The 5dπ level of LiH³⁺ at R = 4 bohr

An electron in ℝ³ has H = −½Δ − 3/r_A − 1/r_B in atomic units, with A and B fixed 4 apart. In ξ = (r_A+r_B)/4 and η = (r_B−r_A)/4, 5dπ has axial angular momentum m = 1, 2 nodes in ξ and one node in η. We enclose the 5dπ eigenvalue E.

Bounds are rounded outwards (lower ones down, upper ones up). Gaps and percentages come from the printed numbers, unless stated otherwise.

At R = 0 the level is the 5d state of charge 4, at −8/25. 4pπ and 5dπ never cross, so at large R they end at −9/32 (n = 4 on A) and −9/50 (n = 5 on A), 5dπ with parabolic numbers n₁ = 2, n₂ = 1.

With E = −(1/8)p², 2r_Ar_B(H−E) splits into
X = −∂(ξ²−1)∂ + 1/(ξ²−1) + p²(ξ²−1) − 16ξ on ξ > 1 and Y = −∂(1−η²)∂ + 1/(1−η²) + p²(1−η²) − 8η on |η| < 1.
Let α be X's third eigenvalue, and β Y's second. Both grow with p, and they cancel at the p of 5dπ. So any p and λ with α ≥ λ ≥ −β prove E ≥ −(1/8)p², and the reverse inequalities prove the reverse.

For a lower bound take p = 1.555 and λ = −7.7, and put ν = 16/2p = 1600/311 and x = 3.11(ξ−1). Expand in Laguerre functions, f = √x e^(−x/2) Σ cₖLₖ⁽¹⁾(x), whose squared norms go as the binomials C(k+1,1). X is the diagonal 6.22(k+1) − ν(ν−1) − 16, plus D†D with D = x d/dx + x/2 − 1289/311, minus 1.555/(x+6.22). D†D is a sum of squares that link neighbouring k. The last term is −1/4 plus more squares, since f²x/(x+6.22) is the minimum of (f−d)² + xd²/6.22 over a second series d with coefficients dₖ. Dropping the squares that reach k ≥ 4 can only lower X + 7.7. It leaves a diagonal tail ≥ 1.22 and this form, exact in the proof and rounded here:
−23.65c₀² − 34.87c₁² − 33.64c₂² − 19.97c₃² + (3.645c₀ + 2c₁)² + 2(2.645c₁ + 3c₂)² + 3(1.645c₂ + 4c₃)² + 0.25(c₀ − d₀)² + 0.5(c₁ − d₁)² + 0.75(c₂ − d₂)² + (c₃ − d₃)² + 0.08039(d₀ − d₁)² + 0.2412(d₁ − d₂)² + 0.4823(d₂ − d₃)².
Gaussian elimination, here and below on the exact form, gives the pivots 0.330 (d₀), −10.3 (c₀), 0.802 (d₁), −11.6 (c₁), 1.40 (d₂), 14.3 (c₂), 1.31 (d₃), 1.52 (c₃). Each negative one counts an eigenvalue under λ, and with 2 negative pivots, α ≥ −7.7.

On series Σ (2l+1)uₗPₗ⁽¹⁾(η) of associated Legendre functions, Y − 7.7 has the form Σ C(l+1,2)[(2l+1)(l²+l−15.7)uₗ² + 8(l+2)(uₗ−uₗ₊₁)² + 2.418025(l+2)(l+3)(uₗ−uₗ₊₂)²/(2l+3)]. Dropping the squares that reach l ≥ 6 leaves a tail ≥ 26.3 and this symmetric 5×5 band matrix:
l | diagonal | to l+1 | to l+2 | pivot
1 | −11.30 | −24 | −5.803 | −11.3
2 | −4.774 | −96 | −20.73 | 46.2
3 | 234.8 | −240 | −48.36 | 86.3
4 | 1128 | −480 | – | 226
5 | 2888 | – | – | 1070
With one negative pivot, β ≥ 7.7 and E ≥ −(1/8)(1.555)² ≥ −0.3023.

For an upper bound keep every square, but set the coefficients with k ≥ 4 or l ≥ 6 to zero, which can only raise α and β. At p = 1.54, λ = −7.8 and ν = 400/77, X + 7.8 gives
−24.08c₀² − 35.84c₁² − 35.28c₂² − 22.40c₃² + (3.695c₀ + 2c₁)² + 2(2.695c₁ + 3c₂)² + 3(1.695c₂ + 4c₃)² + 4(0.6948c₃)² + 0.25(c₀ − d₀)² + 0.5(c₁ − d₁)² + 0.75(c₂ − d₂)² + (c₃ − d₃)² + 0.08117(d₀ − d₁)² + 0.2435(d₁ − d₂)² + 0.4870(d₂ − d₃)² + 0.8117d₃²,
with pivots 0.331 (d₀), −10.4 (c₀), 0.805 (d₁), −11.9 (c₁), 1.41 (d₂), 13.3 (c₂), 2.12 (d₃), −2.58 (c₃), so α < −7.8. Y − 7.8 gives Σ C(l+1,2)[(2l+1)(l²+l−15.8)uₗ² + 8(l+2)(uₗ−uₗ₊₁)² + 2.3716(l+2)(l+3)(uₗ−uₗ₊₂)²/(2l+3)]:
l | diagonal | to l+1 | to l+2 | pivot
1 | −11.71 | −24 | −5.692 | −11.7
2 | −6.672 | −96 | −20.33 | 42.5
3 | 229.5 | −240 | −47.43 | 65.0
4 | 1209 | −480 | – | −8.83
5 | 3864 | – | – | 56863
With 2 negative pivots, β < 7.8 and E < −0.2964.

Keeping N Laguerre and L Legendre terms, and tuning p, gives these bounds on E. The spreads are the distances between the two bounds on α, and on β, at the true p.
N | L | α spread | β spread | lower | upper | gap/(−E) | time
0 | 0 | – | – | −0.642 | none | – | 5 ms
4 | 3 | 0.09 | 3 | −0.330 | −0.293 | 12% | 9 ms
4 | 5 | 0.09 | 0.05 | −0.3007 | −0.2987 | 0.67% | 8 ms
5 | 7 | 0.0005 | 7×10⁻⁵ | −0.2998949 | −0.2998877 | 0.0024% | 9 ms
6 | 9 | 2×10⁻⁵ | 2×10⁻⁸ | −0.29989257 | −0.29989233 | 8.0×10⁻⁵% | 8 ms
8 | 9 | 1×10⁻⁷ | 2×10⁻⁸ | −0.2998924944 | −0.2998924925 | 6.3×10⁻⁷% | 9 ms
The first row, with no squares, solves 12p + 8/p − 64/p² = 18.25. With long cuts but one whole group of squares omitted, the bound is −0.434 without 8(1−η) (45% too low), −0.426 without D†D (42% too low), −0.325 without p²(1−η²) (8.4% too low) and −0.3011 without the differences of the dₖ (0.40% too low).

Uncertified, the eigenfunctions of X and Y for 5dπ have ⟨ξ⟩ = 2.638, ⟨ξ²⟩ = 9.864, ⟨η⟩ = 0.042 and ⟨η²⟩ = 0.285. So ⟨1/r_A⟩ = (1/2)(2.638 + 0.042)/(9.864 − 0.285) = 0.140, ⟨1/r_B⟩ = (1/2)(2.638 − 0.042)/(9.864 − 0.285) = 0.136. Their unrounded values give ⟨−½Δ⟩ = 0.255 and, by the virial theorem, dE/dR = 0.011.

Changing the number of η nodes from 1, cuts that reach a gap of 0.01% before rounding give:
level | ξ, η nodes | p | N | L | E
4pπ | 2, 0 | 1.8 | 4 | 6 | [−0.40198, −0.40196]
5dπ | 2, 1 | 1.5 | 5 | 7 | [−0.29990, −0.29988]
6fπ | 2, 2 | 1.4 | 6 | 7 | [−0.22977, −0.22975]
7gπ | 2, 3 | 1.2 | 7 | 8 | [−0.16885, −0.16884]
8hπ | 2, 4 | 1.0 | 10 | 8 | [−0.12721, −0.12720]